Weighted clusters for a compass–Γ-type model on the rhombohedral lattice, K = (1, 1), Γ = 0.5

Spins 1/2 with Pauli matrices σ = (X, Y, Z) sit on the infinite rhombohedral lattice (triangular layers in ABC stacking). Its 3D cell has two sites (A1, A2), and A1(1,0,0) is A1 shifted by (1,0,0) cells. Each cell's twelve bonds form two symmetry classes:
class 1, K₁ = 1: x-bonds A1–A1(1,0,0), A1–A1(0,1,0), A1–A1(1,−1,0); y-bonds A2–A2(1,0,0), A2–A2(0,1,0), A2–A2(1,−1,0) (in a layer, making sheets)
class 2, K₂ = 1: x-bonds A1–A2, A1–A2(0,1,0), A1–A2(−1,1,0); y-bonds A1–A2(0,0,−1), A1–A2(−1,0,−1), A1–A2(−1,1,−1) (between layers, making a connected net)
H = Σ K σᵞᵢσᵞⱼ + Γ Σ (σᵅᵢσᵝⱼ + σᵝᵢσᵅⱼ) counts each bond once, with Γ = 0.5. Here γ is the bond's own axis, and α and β are the other two. Bound the ground-state energy per site, e.

Bounds are rounded outwards (lower ones down, upper ones up). Unless stated otherwise, gaps and percentages come from the printed numbers.

Let k₁, k₂ be the means of ⟨σᵞσᵞ⟩ over each class and g₁, g₂ those of ⟨σᵅσᵝ + σᵝσᵅ⟩ over each class. Then e = 3k₁ + 3k₂ + 1.5 g₁ + 1.5 g₂. A symmetry that permutes the bonds' axes permutes X, Y and Z with them, by a rotation that includes time reversal if the permutation is odd. One bond is diagonal in Bell states, with levels −1, −1, 0, 2. Term by term, e ≥ −6 × 1 = −6.0000.

Any state bounds e from above. These repeat a unit along the given cell vectors, perhaps with commuting or disjoint gates on top, so that interval arithmetic can evaluate them on the infinite lattice.
optimized unit | repeated by | e ≤
two unentangled spins | (1,0,0) (0,1,0) (0,0,1) | −2.3091
two spins with 12 commuting gates exp(−iθSᶻSᶻ), one a bond, in local axes | (1,0,0) (0,1,0) (0,0,1) | −2.3579
one 16-site cluster | (2,−2,0) (1,2,1) (1,0,−1) | −2.3442
one 16-site cluster joined by four 4-site gates | (2,−2,0) (1,2,1) (1,0,−1) | −2.3596

For Anderson's cluster bound, spread one cell's total couplings, 6 for k₁, 6 for k₂, 3 for g₁ and 3 for g₂, over the matching terms in a cluster, to make an operator W. Averaged over its symmetry copies, ⟨W⟩ = 2e in the ground state, so e ≥ λ/2 for its lowest eigenvalue λ. The weights can be tuned, and other terms added with weights that cancel over equivalent places, since neither changes that average. These are five of 38 clusters tried with tuned weights, each the best trade-off of bound and simplicity in its size range, except IV, picked as a weaker contrast:
I, a triangle with two of its 22 neighbours: A1, A2, A2(0,1,0), A1(1,0,0), A1(1,−1,0)
II, a triangle with four of its 22 neighbours: A1, A2, A2(0,1,0), A1(1,0,0), A1(1,−1,0), A1(0,1,0), A1(0,−1,0)
III, a class-2 bond with six of its 18 neighbours: A1, A2, A1(0,−1,0), A1(1,−1,0), A2(0,1,0), A2(−1,1,0), A1(0,0,1), A1(1,0,1)
IV, A1 with three of its twelve neighbours and four further sites: A1, A2(0,0,−1), A2(−1,0,−1), A2(−1,1,−1), A1(0,0,−1), A1(−1,0,−1), A1(0,−1,−1), A2(−1,0,−2)
V, a class-2 bond with nine of its 18 neighbours: A1, A2, A1(1,−1,1), A2(0,1,0), A2(−1,1,0), A1(0,0,1), A1(1,0,1), A2(1,0,0), A2(−1,0,0), A1(0,−1,0), A1(1,−1,0)

The table has certified lower bounds on e, with the number of free weights in brackets. The gap is from a row's best bound to the best trial state's energy, relative to that energy's magnitude, 2.3596.
cluster | sites | bonds by class | equal weights | tuned weights | added pair terms | added four-site terms | gap | seconds
I | 5 | 4+4 | −3.1087 | −2.9512 (6) | −2.8111 (27) | −2.8101 (54) | 19% | 0.3
II | 7 | 8+6 | −2.9418 | −2.8545 (12) | −2.6133 (57) | not run | 11% | 2
III | 8 | 7+9 | −3.0446 | −2.7769 (16) | −2.6211 (92) | not run | 11% | 16
IV | 8 | 6+12 | −3.1810 | −2.8668 (6) | −2.6219 (36) | not run | 11% | 2
V | 11 | 13+14 | −2.8881 | −2.6621 (28) | not run | not run | 13% | 11
On II, tuned weights close 15% of the gap from −2.9418 and added pair terms 41%. The 7 sites of II beat the 8 of IV by 0.0086.

Number the sites of II from 1 to 7. Each row's terms share its weight evenly.
for | terms | equal weight | mean in a ground state of that W | tuned weight
k₁ | 1–4, 1–5 | 1.5 | −0.009 | 2.34
k₁ | 1–6, 1–7 | 1.5 | −0.035 | 1.23
k₁ | 2–3 | 0.75 | −0.020 | 1.3
k₁ | 4–5 | 0.75 | −0.256 | 0.12
k₁ | 4–6, 5–7 | 1.5 | −0.127 | 1.01
k₂ | 1–2, 1–3 | 2 | −0.203 | 2.4
k₂ | 2–5, 3–4 | 2 | −0.146 | 2.22
k₂ | 2–7, 3–6 | 2 | −0.143 | 1.38
g₁ | 1–4, 1–5 | 0.75 | −0.859 | 1.39
g₁ | 1–6, 1–7 | 0.75 | −0.839 | 0.4
g₁ | 2–3 | 0.375 | −0.457 | 1.01
g₁ | 4–5 | 0.375 | −0.721 | −0.15
g₁ | 4–6, 5–7 | 0.75 | −0.794 | 0.35
g₂ | 1–2, 1–3 | 1 | −0.713 | 1.24
g₂ | 2–5, 3–4 | 1 | −0.688 | 1.25
g₂ | 2–7, 3–6 | 1 | −0.723 | 0.51
Equal weights let k₁ be −0.256 on 4–5 but −0.009 on the equivalent 1–4. Tuning gives these two terms the weights 0.12 and 1.2, and both means become −0.068 in a mixture of the tuned W's lowest states. With these rounded weights, interval Cholesky factorization proves W ≥ −5.7090, so e ≥ −2.8545.

That optimum still tells apart operators that the lattice makes equivalent. Added terms equalize the sets (a), (b) and (c) in turn, each the best of up to four tried, using 18 of the 45 further free weights.
set | added terms | mean just before its turn | weight
(a) | X₁Z₄, X₁Z₅ | 0.101 | 0.251
(a) | Z₁X₄, Z₁X₅ | 0.089 | 0.205
(a) | X₁Z₆, X₁Z₇ | 0.129 | 0.13
(a) | Z₁X₆, Z₁X₇ | 0.132 | 0.237
(a) | Y₂Z₃, Z₂Y₃ | −0.228 | −0.96
(a) | X₄Z₅, Z₄X₅ | 0.104 | 0.125
(a) | X₄Z₆, X₅Z₇ | 0.111 | −0.085
(a) | Z₄X₆, Z₅X₇ | 0.138 | 0.097
(b) | X₁Y₄, X₁Y₅ | −0.135 | −0.283
(b) | Y₁X₄, Y₁X₅ | −0.112 | 0.015
(b) | X₁Y₆, X₁Y₇ | −0.147 | −0.065
(b) | Y₁X₆, Y₁X₇ | −0.113 | −0.203
(b) | X₂Y₃, Y₂X₃ | 0.255 | 0.58
(b) | X₄Y₅, Y₄X₅ | −0.128 | −0.187
(b) | X₄Y₆, X₅Y₇ | −0.104 | 0.051
(b) | Y₄X₆, Y₅X₇ | −0.110 | 0.092
(c) | Z₁Z₄, Z₁Z₅ | 0.362 | −0.221
(c) | Z₁Z₆, Z₁Z₇ | 0.350 | −0.566
(c) | Z₂Z₃ | 0.658 | 0.525
(c) | Z₄Z₅ | 0.341 | −0.251
(c) | Z₄Z₆, Z₅Z₇ | 0.406 | 0.513
The 16 earlier weights are now 1.985, 1.738, 1.042, 0.024, 1.211, 2.72, 1.718, 1.562, 0.953, 0.942, 0.779, 0.043, 0.283, 1.546, 0.828, 0.626. With this rounding, W ≥ −5.3029, so e ≥ −2.6515, a gain of 0.203. With unrounded weights, the three steps bring 37%, 30% and 33% of the gain. The table's −2.6133 comes from a separate certificate, with all 57 free weights tuned to seven decimals.

The best lower bound is the table's entry for II with added pair terms, whose certificate isn't printed. So −2.6133 ≤ e ≤ −2.3596, which is 0.0505 to 0.3042 below the unentangled state's −2.3091. Diagonalizing 14 sites with periods (2,0,1) (1,−2,−1) (0,1,−1) gives an uncertified −2.3757.
uncertified mean | optimum of cluster II | best trial state | difference × coefficient in e
k₁ | −0.1063 | −0.0209 | 0.2562
k₂ | −0.2059 | −0.1000 | 0.3177
g₁ | −0.6594 | −0.9288 | −0.4041
g₂ | −0.4583 | −0.4025 | 0.0837
The last column adds up to 0.2535, which differs from cluster II's gap of 0.2537 owing to rounding.

Retuning cluster III, without added terms, at other values of Γ gives these bounds, beside its uncertified means:
Γ | e ≥ | k₁ | k₂ | g₁ | g₂
−0.1 | −1.8409 | −0.30 | −0.28 | 0.19 | 0.17
0.1 | −1.8409 | −0.30 | −0.28 | −0.19 | −0.17
0.3 | −2.1811 | −0.25 | −0.24 | −0.43 | −0.36
0.7 | −3.5343 | −0.10 | −0.14 | −0.77 | −0.58
0.9 | −4.3836 | −0.01 | −0.11 | −0.88 | −0.60
1.3 | −6.2966 | 0.14 | −0.07 | −1.02 | −0.64
Used as a trial state at another Γ, the original ground state has energy e + (3g₁ + 3g₂)(Γ − 0.5), which can't be below that row's bound. Since e ≤ −2.3596, Γ = 1.3 gives 3g₁ + 3g₂ ≥ (−6.2966 + 2.3596)/0.8 ≥ −4.922 and Γ = 0.1 gives 3g₁ + 3g₂ ≤ (−1.8409 + 2.3596)/(−0.4) ≤ −1.296.